A sum of squares for six Majorana fermions with seven couplings

The γᵢ are Hermitian, with γᵢγⱼ + γⱼγᵢ = 2δᵢⱼ, and act on 8 states, of both fermion parities. A string is a Hermitian product such as iγ₁γ₂, and squares to 1. Enclose the lowest eigenvalue E₀ of
  (a) H = −iγ₁γ₆ + 2iγ₄γ₅ + 3γ₁γ₂γ₃γ₅ − γ₁γ₂γ₄γ₅ + γ₁γ₂γ₄γ₆ − γ₁γ₂γ₅γ₆ + 2γ₃γ₄γ₅γ₆
  (b) H = −3iγ₁γ₆ − 2iγ₄γ₅ + 3γ₁γ₂γ₃γ₅ + 2γ₁γ₂γ₄γ₅ − 2γ₁γ₂γ₄γ₆ − γ₁γ₂γ₅γ₆ + 3γ₃γ₄γ₅γ₆

Bounds are rounded outwards (lower ones down, upper ones up). Unless stated otherwise, percentages come from the rounded numbers as printed.

(a) Giving each term its own lowest eigenvalue, E₀ ≥ −11. The aim is to write the energy as a constant plus squares A†A, whose means cannot be negative. Take
  A₁ = 10 − 3iγ₁γ₆ + 4γ₁γ₂γ₃γ₅ − 3γ₁γ₂γ₄γ₅ + γ₁γ₂γ₄γ₆ + 5γ₃γ₄γ₅γ₆
    A₁² = 160 − 60iγ₁γ₆ + 90γ₁γ₂γ₃γ₅ − 60γ₁γ₂γ₄γ₅ + 60γ₁γ₂γ₄γ₆ + 108γ₃γ₄γ₅γ₆ + 6iγ₂γ₄ + 30γ₁γ₂γ₃γ₆
  A₂ = 3 + 6γ₁γ₂γ₃γ₅ + 2γ₃γ₆ − γ₅γ₆ − 4iγ₁γ₂γ₃γ₄
    A₂†A₂ = 66 + 36γ₁γ₂γ₃γ₅ − 24γ₁γ₂γ₅γ₆ − 12γ₁γ₂γ₃γ₆ + 48iγ₄γ₅ − 8iγ₁γ₂γ₃γ₄γ₅γ₆
Let W = 2A₁² + 5A₂†A₂, and compare it with the energy term by term:
operator | coefficient in W | in 120H
iγ₁γ₆ | 2·(−60) = −120 | −120
iγ₄γ₅ | 5·48 = 240 | 240
γ₁γ₂γ₃γ₅ | 2·90 + 5·36 = 360 | 360
γ₁γ₂γ₄γ₅ | 2·(−60) = −120 | −120
γ₁γ₂γ₄γ₆ | 2·60 = 120 | 120
γ₁γ₂γ₅γ₆ | 5·(−24) = −120 | −120
γ₃γ₄γ₅γ₆ | 2·108 = 216 | 240
iγ₂γ₄ | 2·6 = 12 | 0
γ₁γ₂γ₃γ₆ | 2·30 + 5·(−12) = 0 | 0
iγ₁γ₂γ₃γ₄γ₅γ₆ | 5·(−8) = −40 | 0
1 | 2·160 + 5·66 = 650 | 0
So 120H = W − 650 + 24γ₃γ₄γ₅γ₆ − 12iγ₂γ₄ + 40iγ₁γ₂γ₃γ₄γ₅γ₆. As ⟨W⟩ ≥ 0 and no string's mean exceeds 1 in size, E₀ ≥ (−650 − 24 − 12 − 40)/120 = −6.05.

For an upper bound, start from the state with iγ₁γ₂ = 1, iγ₄γ₅ = iγ₃γ₆ = −1. With c = cos θ and s = sin θ, U = exp(iθG/2) has U†PU = cP + i·sPG if P anticommutes with G. Apply U in turn for
  G = iγ₃γ₄, c₁ = 4/5, s₁ = 3/5
  G = γ₂γ₄γ₅γ₆, c₂ = 12/13, s₂ = 5/13
  G = γ₁γ₂γ₄γ₆, c₃ = 12/13, s₃ = 5/13
Only products of the fixed strings have nonzero means in the starting state, so ⟨iγ₁γ₆⟩ = c₁s₂ = 4/13, ⟨iγ₄γ₅⟩ = −c₁c₃ = −48/65, ⟨γ₁γ₂γ₃γ₅⟩ = −s₁ = −3/5, ⟨γ₁γ₂γ₄γ₅⟩ = c₁c₂c₃ = 576/845, ⟨γ₁γ₂γ₄γ₆⟩ = s₁c₂ = 36/65, ⟨γ₁γ₂γ₅γ₆⟩ = c₁s₃ = 4/13, ⟨γ₃γ₄γ₅γ₆⟩ = −c₂ = −12/13. This gives ⟨H⟩ = −4/13 + 2·(−48/65) + 3·(−3/5) − 576/845 + 36/65 − 4/13 + 2·(−12/13) = −4957/845 ≤ −5.8662.

Hence −6.05 ≤ E₀ ≤ −5.8662, a gap of 3.1% of the trial energy's depth below the spectrum's mean (at 0). Numerically (uncertified) E₀ ≈ −5.8967, so the lower bound has 83% of the slack. Of the unrounded lower bound's slack in the ground state, in shares rounded to add up, the squares in turn hold 22%, 4%, and the leftover terms 74%.

(b) Term by term, E₀ ≥ −16. Take
  A₁ = 4γ₁γ₂γ₅γ₆ + 3γ₃γ₆ + 2γ₄γ₆ + 2iγ₂γ₅
    A₁†A₁ = 33 + 24γ₁γ₂γ₃γ₅ + 16γ₁γ₂γ₄γ₅ − 16iγ₁γ₆
  A₂ = 3γ₁γ₂γ₄γ₅ + iγ₂γ₄γ₅γ₆ − 3γ₁γ₂γ₃γ₆
    A₂†A₂ = 19 − 6iγ₁γ₆ + 18γ₃γ₄γ₅γ₆
  A₃ = 2γ₆ − iγ₁γ₂γ₄ + 2iγ₁γ₂γ₅ − 3iγ₄γ₅γ₆
    A₃² = 18 − 12γ₁γ₂γ₄γ₆ − 6γ₁γ₂γ₅γ₆ − 12iγ₄γ₅
Let W = 3A₁†A₁ + 4A₂†A₂ + 4A₃²:
operator | in W | in 24H
iγ₁γ₆ | 3·(−16) + 4·(−6) = −72 | −72
iγ₄γ₅ | 4·(−12) = −48 | −48
γ₁γ₂γ₃γ₅ | 3·24 = 72 | 72
γ₁γ₂γ₄γ₅ | 3·16 = 48 | 48
γ₁γ₂γ₄γ₆ | 4·(−12) = −48 | −48
γ₁γ₂γ₅γ₆ | 4·(−6) = −24 | −24
γ₃γ₄γ₅γ₆ | 4·18 = 72 | 72
1 | 3·33 + 4·19 + 4·18 = 247 | 0
So 24H = W − 247. As ⟨W⟩ ≥ 0, E₀ ≥ −247/24 ≥ −10.2917.

For an upper bound, start from the uniform mixture with γ₁γ₂γ₃γ₅ = γ₃γ₄γ₅γ₆ = −1. Apply U in turn for
  G = γ₂γ₃γ₅γ₆, c₁ = 15/17, s₁ = −8/17
  G = iγ₃γ₄, c₂ = 12/13, s₂ = 5/13
  G = γ₁γ₂γ₃γ₄, c₃ = 24/25, s₃ = −7/25
Then ⟨iγ₁γ₆⟩ = −s₁c₃ = 192/425, ⟨iγ₄γ₅⟩ = −c₁c₂s₃ = 252/1105, ⟨γ₁γ₂γ₃γ₅⟩ = −c₁c₂c₃ = −864/1105, ⟨γ₁γ₂γ₄γ₅⟩ = −c₁s₂c₃ = −72/221, ⟨γ₁γ₂γ₄γ₆⟩ = c₂c₃ = 288/325, ⟨γ₁γ₂γ₅γ₆⟩ = 0, ⟨γ₃γ₄γ₅γ₆⟩ = −c₁ = −15/17. This gives ⟨H⟩ = −3·(192/425) − 2·(252/1105) + 3·(−864/1105) + 2·(−72/221) − 2·(288/325) + 3·(−15/17) ≤ −9.2280.

Hence −10.2917 ≤ E₀ ≤ −9.2280, a gap of 12% of the trial energy's depth below the spectrum's mean (at 0). Numerically E₀ ≈ −10.1414, so the upper bound has 86% of the slack. The squares hold 43%, 18%, 39%.